Temple's bound by hand for the lowest Pᵉ level of charges −3, −1, +9 with masses 1, 1, ∞

Particles 1, 2 and 3 have charges −3, −1, +9 and masses 1, 1, ∞, and move in continuous space. With ħ = 1,
H = p₁²/2 + p₂²/2 − 27/r₁ − 9/r₂ + 3/r₁₂,
where r₁ and r₂ are measured from particle 3.
The Pᵉ sector has L = 1 and even parity. It has no s orbitals, so its continuum starts at E∞ = −91.125, the 2p energy of the pair (1, 3). Enclose its lowest level E₁ with a single exponential, relative to the binding energy B = E∞ − E₁.

Bounds are rounded outwards (lower ones down, upper ones up). Gaps and the final percentages come from the printed numbers.

The next level. Removing the positive term 3/r₁₂ lowers the first levels to −101.25 (2p2p), −95.625 (2p3p) and −93.6562… (2p4p). On 2p2p and 2p3p, r₁₂ has the matrix D ≈ [0.59046, −0.18855; −0.18855, 1.4047], and by Cauchy–Schwarz 1/r₁₂ is at least the operator that is D⁻¹ on them and 0 elsewhere (Bazley's projection). Adding 3D⁻¹ to their energies gives [−95.9417, 0.7125; 0.7125, −93.3937], with eigenvalues −96.127 and −93.208. 2p4p and the higher states stay put, so, rounding down, E₂ ≥ −93.66. With no level in between, (H − E₁)(H + 93.66) ≥ 0, which is Temple's E₁ ≥ ⟨H⟩ − σ²/(−93.66 − ⟨H⟩) for a state with ⟨H⟩ < −93.66 and variance σ².

An uncorrelated function. Take φ = A exp(−13.5r₁ − 3r₂), with wⱼ = xⱼ + iyⱼ, A = w₁z₂ − z₁w₂ and θᵢ the angle at particle i:
Hφ/φ = −95.625 − 3/r₂ + 3/r₁₂.
Here ⟨1/r₂⟩ = 1.5 and ⟨1/r₁₂⟩ ≈ 1.437001, so ⟨H⟩ ≈ −95.625000 − 4.500000 + 4.311003 = −95.813997, which rounds up to −95.813. Also ⟨1/r₁₂²⟩ ≈ 2.681673, ⟨1/r₂²⟩ = 3 and ⟨1/(r₂r₁₂)⟩ = 40257/14641. The covariances of 1/r₂ and 1/r₁₂ are
[0.750000, 0.594106; 0.594106, 0.616701].
Weighted by the coefficients in Hφ/φ, the diagonal gives 6.750000 + 5.550309 and the cross terms −10.693908, so σ² ≈ 1.6064. Subtracting 1.6064/2.153 gives −96.560 ≤ E₁ ≤ −95.813.

A correlated function. Take φ = A exp(−13.5r₁ − 3.4r₂ + 0.15r₁₂):
Hφ/φ = −96.9275 − 2.2/r₂ + 2.4/r₁₂ + 2.025 cos θ₁ + 0.51 cos θ₂.
Here ⟨1/r₂⟩ ≈ 1.629, ⟨1/r₁₂⟩ ≈ 1.543, ⟨cos θ₁⟩ ≈ 0.2397 and ⟨cos θ₂⟩ ≈ 0.9516, so ⟨H⟩ ≈ −96.9275 − 3.5838 + 3.7032 + 0.4854 + 0.4853 = −95.8374, which rounds up to −95.837. The covariances of 1/r₂, 1/r₁₂, cos θ₁ and cos θ₂ are
[0.8892, 0.6763, 0.1002, −0.05030; 0.6763, 0.6981, −0.01058, −0.04201; 0.1002, −0.01058, 0.1898, −0.006224; −0.05030, −0.04201, −0.006224, 0.007415].
Weighted by the coefficients in Hφ/φ, the diagonal gives 4.304 + 4.021 + 0.778 + 0.002 and the cross terms −8.140, so σ² ≈ 0.965. Subtracting 0.965/2.177 gives −96.281 ≤ E₁ ≤ −95.837.

For scale, a separate calculation with 91 Hylleraas terms gives −95.84878 ≤ E₁ ≤ −95.84836, whose upper end gives B ≈ 4.72. These are several choices of exp(−αr₁ − βr₂ + γr₁₂), some tuned on a coarse grid:
choice | α, β, γ | E₁ ≤ | σ² | E₁ ≥ | gap/B
hydrogenic | 13.5, 4.5, 0 | −95.060 | 10.67 | −102.69 | 1.6
tuned for ⟨H⟩ at γ = 0 | 13.5, 3.2, 0 | −95.830 | 1.657 | −96.594 | 0.16
tuned for Temple at γ = 0 | 13.5, 3, 0 | −95.813 | 1.6064 | −96.560 | 0.16
tuned for ⟨H⟩ | 13.5, 3.4, 0.15 | −95.837 | 0.965 | −96.281 | 0.094
tuned for Temple | 13.5, 3.4, 0.15 | −95.837 | 0.965 | −96.281 | 0.094
exact cusps | 13.5, 4.5, 0.75 | −95.483 | 18.08 | −105.41 | 2.1

One more term, ψ = (1 + t f) A exp(−13.5r₁ − 3.4r₂ + 0.15r₁₂), with t chosen for the lower bound:
f | t | E₁ ≤ | σ² | E₁ ≥ | gap/B
r₁₂² | −0.033 | −95.833 | 0.833 | −96.217 | 0.081
r₁r₂ cos θ₃ | 0.081 | −95.8389 | 0.781 | −96.198 | 0.076
r₂² | 0.18 | −95.8227 | 0.933 | −96.255 | 0.092
The table leaves out f = r₁₂, (r₁ − r₂)², r₁r₂, r₁, r₂ and (r₁₂ − r₂), each of which removes under 3% of the lower bound's error. For f = r₁r₂ cos θ₃, in Lehmann's form, E₁ ≥ −93.66 + ‖(H + 93.66)ψ‖²/⟨ψ|H + 93.66|ψ⟩ ≈ −93.66 − (5.705 − 4.355t + 26.74t²)/(2.177 + 0.04442t − 0.3622t²), which at t = 0.081 is at least −96.198.

Measured from −95.84836, that function's upper bound is 0.20% of B higher and its lower bound 7.4% lower, against 110% without repulsion. Bazley's small matrix itself gives E₁ ≥ −96.13, which is 6.0% lower, and so beats every Temple bound from these one- and two-term functions.